Is there a gap in a four-state chain with the moves 11 ↔ 12, 21 ↔ 30 and 23 ↔ 31?

Each site of an infinite chain has the states |0⟩, |1⟩, |2⟩, |3⟩, and H = Σhᵢ, where hᵢ acts on 2 consecutive sites as P₁ + P₂ + P₃ + 2P₄, with orthogonal projectors on
P₁: |11⟩ − 2|12⟩
P₂: |21⟩ − 2|30⟩
P₃: 2|23⟩ − 3|31⟩
P₄: the span of |02⟩, |22⟩, |32⟩
Bound Δ, the infimum of the positive spectrum over all finite defects and domain walls between zero-energy states.

All bounds are rounded outwards (lower ones down, upper ones up). The percentage width comes from the printed bounds.

The moves conserve the count N(1) + N(2) + 2N(3). Up to period 3, the repeating patterns on which no term acts are 0, 3, 01 and 001.

Upper bounds. H maps a finite defect in such patterns only to other shapes and positions of it, and any positive level among these is at least Δ. A search of thousands of defects for low levels gave these examples:
- …000 2 333… and …000 31 333… form a closed class, which stays in place. On it 13H = [[30,−6], [−6,9]]. Here the lowest level is (39 − 3√65)/26 ≤ 0.5698.
- …000 11 333…, …000 12 333… and …000 131 333… form a closed class, which stays in place. On it 65H = [[13,−26,0], [−26,72,−30], [0,−30,45]]. Here there is 1 zero mode, and the next level is (65 − 4√65)/65 ≤ 0.5039.
- …000 13 000…, …000 121 000…, …000 111 000…, …000 112 000… and …000 122 000… form a closed class, which stays in place. On it 5H = [[4,−2,0,0,0], [−2,5,−2,0,0], [0,−2,2,−2,0], [0,0,−2,5,−2], [0,0,0,−2,14]]. Here the lowest level is at most 0.0200408.

On 3 sites, h₁+h₂ splits the strings on which it acts into connected classes. Those with the lowest nonzero levels are:
023 031 (and 1 more with this spectrum): [[30,−6], [−6,9]]/13, characteristic polynomial 13x² − 39x + 18, eigenvalues (39 − 3√65)/26, (39 + 3√65)/26
111 112 121 122 130: [[2,−2,−2,0,0], [−2,5,0,−2,0], [−2,0,5,0,−2], [0,−2,0,14,0], [0,0,−2,0,4]]/5, characteristic polynomial 625x⁵ − 3750x⁴ + 7525x³ − 6100x² + 1716x − 32, eigenvalues 0.0200, 0.569, 1.07, 1.45, …
113 123 131: [[13,−26,0], [−26,72,−30], [0,−30,45]]/65, characteristic polynomial x(65x² − 130x + 49), eigenvalues 0, (65 − 4√65)/65, (65 + 4√65)/65
211 212 301 302: [[2,−2,−2,0], [−2,5,0,−2], [−2,0,4,0], [0,−2,0,14]]/5, characteristic polynomial 125x⁴ − 625x³ + 900x² − 400x + 8, eigenvalues 0.0210, 0.854, 1.24, 2.89
221 230 310: [[143,−26,0], [−26,72,−30], [0,−30,45]]/65, characteristic polynomial 65x³ − 260x² + 283x − 72, eigenvalues 0.367, 1.29, 2.34
223 231 232 311 312: [[150,−30,0,0,0], [−30,65,0,−30,0], [0,0,150,0,−30], [0,−30,0,58,−26], [0,0,−30,−26,97]]/65, characteristic polynomial (13x − 33)(845x⁴ − 4615x³ + 8450x² − 5940x + 1224), eigenvalues 0.347, 1.08, 1.57, 2.46, …

Lower bounds. Let εₘ be the least nonzero level of m consecutive terms with open ends. Terms more than 1 apart commute, so their products are ≥ 0, and ‖h‖ ≤ 2. Squaring the block and adding its translates, as Knabe did, then gives Δ ≥ (mεₘ − 2)/(m − 1), which no length below makes positive. More flexibly, a semidefinite program makes Σᵢⱼhᵢhⱼ/(m − |i − j|) − γΣhᵢ/m + Y⊗1 − 1⊗Y ≥ 0 on the block, where Y acts on the excited states of m − 1 terms, within each class of strings that they connect. Over all translates Y cancels and only distant products are missing, so H² ≥ γH and Δ ≥ γ.
m | largest matrix | εₘ ≥ | in the class of | unknowns in Y | γ | seconds
2 | 5 | 0.0200 | 111 | 6 | fails (≈ −0.76) | 0.04
3 | 13 | 0.0200 | 0111 | 78 | fails (≈ −0.043) | 0.1
4 | 38 | 0.0200 | 00111 | 633 | 0.0200407 | 2
5 | 127 | 0.0200 | 000111 | – | not run | 0.2

What mattered at m = 4. Each version of that inequality is limited by a worst block state (uncertified), whose products at distance 0, 1, … add up to about the best γ, in units of its energy. With Y = 0 it has 26, 25, 32, 17% of its energy on successive terms (averaged over degenerate states), whereas Y forces equal shares.
version | % of its energy in the leading parts of h | products by distance | γ
Y = 0 | P₁: 70, P₄: 30, the rest: <1 | 1.298, −1.696, ≈0, ≈0 | none
no products beyond distance 1 | P₁: 51, P₄: 27, P₃: 22, the rest: <1 | 1.272, −1.451 | none
full | P₁: 75, P₄: 25, the rest: <1 | 1.2542, −1.2341, ≈0, ≈0 | 0.0200407

So 0.0200407 ≤ Δ ≤ 0.0200408, a width of under 0.001% of the upper bound.